Cutting a C₁₂H₁₀ dianion with one pentagon and one hexagon into fragments: lower bounds in the extended Hubbard model

The neutral parent is C₁₂H₁₀, with the SMILES C=C1C=CC2=C1C(=C)C(=C)C=C2. Its 12 carbons, numbered in that order, have one π orbital each, and the 13 bonds are 1–2–…–8, 9–10, 11–12, 2–6, 5–12, 7–9 and 9–11. The Hamiltonian is H = −t Σ hᵢⱼ + U Σ nᵢ↑nᵢ↓ + V Σ (nᵢ − 1)(nⱼ − 1), where hᵢⱼ = Σσ (c†ᵢσ cⱼσ + h.c.) hops along a bond. Here t = 1, U = 4 and V = 1.5 on the bonds, so energies are in units of t.

We bound E₀, the lowest energy of this finite lattice model with 14 π electrons, using interacting pieces of at most six atoms.

Bounds are rounded outwards (lower ones down, upper ones up, after a tiny safety margin that can shift even round values). Gaps and percentages come from the printed numbers.

From above, the best determinant found, which breaks spin symmetry with |n↑ − n↓| up to 0.70, gives −2.100 and a Lanczos vector of spin 0 over 627,264 determinants gives E₀ ≤ −3.309, with a hopping energy of −13.8. For a lower bound, put xᵢ = nᵢ − 1 and qᵢ = xᵢ²/2. Since Σxᵢ = 2, the on-site terms equal 4Σqᵢ + 4, and any multiple μ(Σxᵢ − 2) can be subtracted. If H is cut into pieces, E₀ is at least the sum of their lowest eigenvalues, each taken over all electron numbers N and spins S (Anderson's bound).

Start with the bonds. Each term is shared equally among those of the 13 pieces that contain it. Here μ = 3.6, which leaves a constant of 11.2. Like pieces share a row.

piece | how many | N, S | energy ≥
−h₁₂ + 4q₁ + (4/3)q₂ − 3.6x₁ − 1.2x₂ + 1.5x₁x₂ | 3 | 2, 0 | −2.271
−h₂₃ + (4/3)q₂ + 2q₃ − 1.2x₂ − 1.8x₃ + 1.5x₂x₃ | 4 | 2, 0 | −2.000
−h₂₆ + (4/3)(q₂ + q₆) − 1.2(x₂ + x₆) + 1.5x₂x₆ | 4 | 2, 0 | −2.086
−h₃₄ + 2(q₃ + q₄) − 1.8(x₃ + x₄) + 1.5x₃x₄ | 2 | 3, 1/2 | −1.801

So E₀ ≥ 11.2 − 3×2.271 − 4×2.000 − 4×2.086 − 2×1.801 = −15.559. The pieces' ground states disagree: ⟨q₂⟩ is 0.259 in {2, 3} but 0.329 in {1, 2} (the trial state has 0.213). Moving a little of a term to the piece where it contributes the higher energy raises the sum.

The next table tunes the shares, then adds a free-electron piece that spans the whole graph (its minimum is −Σ|one-electron levels|), and then lets overlapping pieces trade terms Sᵢ·Sⱼ, xᵢxⱼ and longer hops that cancel in the sum. Each entry has its own tuned μ. A piece that lies inside a larger one is dropped. A linking piece is a bond that those rings miss, with its neighbours if that makes at most six.

pieces | how many | atoms in each | equal | tuned | free piece | trades | gap/hopping energy | seconds
bonds | 13 | 2 | −15.53 | −15.02 | −7.27 | −7.27 | 29% | 2.1
stars (an atom and its neighbours) | 9 | 3–4 | −7.01 | −5.06 | −5.01 | −4.72 | 10% | 5.5
connected triples | 19 | 3 | −9.43 | −7.77 | −6.15 | −5.83 | 18% | 8.1
pentagons and hexagons with linking pieces | 5 | 4–6 | −6.54 | −4.89 | −4.74 | −4.54 | 8.9% | 14
connected sets of four | 31 | 4 | −9.02 | −4.85 | −4.83 | −4.50 | 8.6% | 47
bonds with all their neighbours | 10 | 4–6 | −6.67 | −4.43 | −4.42 | −3.97 | 4.8% | 59

For the bonds with all their neighbours, the three steps remove 67%, 0.3% and 13% of the equal shares' gap. The connected sets of four end above the pentagons and hexagons with linking pieces, although the latter have up to six atoms.

Here is a whole certificate on the pentagons and hexagons with linking pieces, with the shares from the column “free piece” rounded. Here μ = 1.55, which leaves a constant of 7.1. A piece's slack is its mean in the trial state less its bound.

piece | copies | N, S | energy ≥ | slack
−0.85h₁₂ − 0.65h₂₃ − 0.6h₂₆ + 4q₁ + 3.3q₂ + q₃ + 0.95q₆ − 1.5x₁ − 1.35x₂ − 0.35(x₃ + x₆) + 1.5x₁x₂ + 0.75x₂x₃ + x₂x₆ | 1 | 6, 0 | −1.699 | 0.184
−0.2h₂₃ − 0.05h₂₆ − 0.85h₃₄ − 0.55h₄₅ − 0.15h₅₆ + 0.7q₂ + 3q₃ + 4q₄ + 2q₅ + q₆ − 0.15x₂ − 1.15x₃ − 1.5x₄ − 0.5x₅ − 0.2x₆ + 0.75(x₂x₃ + x₅x₆) + 0.5x₂x₆ + 1.5(x₃x₄ + x₄x₅) | 1 | 6, 0 | −1.505 | 0.332
−0.25h₅₆ − 0.55h₅,₁₂ − 0.15h₆₇ − 0.1h₇₉ − 0.3h₉,₁₁ − 0.9h₁₁,₁₂ + 2q₅ + 1.05q₆ + 0.3q₇ + 0.5q₉ + 3.2q₁₁ + 4q₁₂ − 0.85x₅ − 0.5x₆ − 0.15x₇ − 0.3x₉ − 1.3x₁₁ − 1.45x₁₂ + 0.75x₅x₆ + 1.5(x₅x₁₂ + x₁₁x₁₂) + 0.3x₆x₇ + 0.15x₇x₉ + 0.7x₉x₁₁ | 1 | 7, 1/2 | −2.012 | 0.387
−0.55h₆₇ − 0.95h₇₈ − 0.45h₇₉ + q₆ + 3.45q₇ + 4q₈ + 0.2q₉ − 0.3x₆ − 1.3x₇ − 1.55x₈ + 1.2x₆x₇ + 1.5x₇x₈ + 0.6x₇x₉ | 1 | 4, 0 | −1.660 | 0.169
−0.4h₇₉ − h₉,₁₀ − 0.65h₉,₁₁ + 0.25q₇ + 3.3q₉ + 4q₁₀ + 0.8q₁₁ − 0.05x₇ − 1.25x₉ − 1.55x₁₀ − 0.2x₁₁ + 0.75x₇x₉ + 1.5x₉x₁₀ + 0.8x₉x₁₁ | 1 | 4, 1 | −1.773 | 0.158
−0.15(h₁₂ + h₂₃ + h₃₄) − 0.35h₂₆ − 0.45(h₄₅ + h₅,₁₂) − 0.6h₅₆ − 0.3h₆₇ − 0.05(h₇₈ + h₇₉ + h₉,₁₁) − 0.1h₁₁,₁₂ − 0.05(x₁ + x₂ + x₃ + x₄ + x₇ + x₁₁) − 0.2(x₅ + x₆) − 0.1x₁₂ | 1 | free | −3.277 | 0.287

So E₀ ≥ 7.1 − 1.699 − 1.505 − 2.012 − 1.660 − 1.773 − 3.277 = −4.826. The slacks add up to 1.517, which is this certificate's gap, and 26% of that lies in the piece on {5, 6, 7, 9, 11, 12}. The best entry in the table of all the cuts gives −3.97 ≤ E₀ ≤ −3.309.